A Delsarte–Yudin test of 3 mutually unbiased bases in dimension 7 as a ground state of 1/r² on ℂP⁶

N = 21 pure states of a system with 7 levels act as classical particles. Unit vectors x and y have the distance r = √(1 − |⟨x,y⟩|²). The energy E sums 1/r² over all 210 pairs, and E₀ is its minimum. The candidate is 3 of the 8 mutually unbiased bases that are known to exist here.

Bounds are rounded outwards (lower ones down, upper ones up). Unlike other decimals, differences from a bound (also as percentages) use its printed value.

A vector is orthogonal to the 6 others of its basis, and has squared overlap 1/7 with the 14 in other bases.

With t = |⟨x,y⟩|², a pair has f(t) = 1/(1 − t). The zonal polynomials of ℂP⁶ are P₁ = (7t − 1)/6, P₂ = (36t² − 16t + 1)/21, P₃ = (165t³ − 135t² + 27t − 1)/56, … Decimals are calculated from unrounded values, and then rounded.
t | partners n | f | P₁ | P₂ | P₃
0 | 6 | 1 | −1/6 | 1/21 | −1/56
1/7 | 14 | 7/6 | 0 | −9/343 | 25/2401
So E/N = ½ Σ n f = 67/6. The candidate's structure factors S_k = 1 + Σ n P_k are S₁ = 0, S₂ = 45/49, S₃ = 1425/1372, so it's a 1-design. Any configuration's S_k are sums of squares, and for h = Σ c_k P_k,
2E/N = 21c₀ − h(1) + Σ n (f − h) + Σ_(k≥1) c_k S_k.
A bound needs h ≤ f and c₁, c₂, … ≥ 0.

Interpolating f at its own 0, 1/7, 1/7 gives Newton coefficients 1, 7/6, 49/36, and h = 19/16 + (73/54) P₁ + (343/432) P₂. It proves E₀/N ≥ 10.8020, and misses the candidate by (c₂S₂)/2 ≈ 0.365.

With S₁ = 0 the 20 partners have the mean t = 1/10, so Jensen's inequality suggests a tangent there. At t = 1/10, f = 10/9 and f′ = 100/81, so the tangent is h = 220/189 + (200/189) P₁. The slack f − h = (100/81)(t − 1/10)²/(1 − t) is nonnegative on [0, 1). Hence E₀/N ≥ (21c₀ − h(1))/2 = (21 × 220/189 − 20/9)/2, and
11.1111 ≤ E₀/N ≤ 11.1667.

These bounds differ by 0.0556, which is 6.7% of the 0.833 saved over random positions. Of the slack, 66.7% comes from t = 0 and 33.3% from t = 1/7. The candidate is not a ground state: numerical descent reaches a verified E/N ≤ 11.1114, which is below the candidate's E/N by 0.0553, or 99% of the gap. So 11.1111 ≤ E₀/N ≤ 11.1114.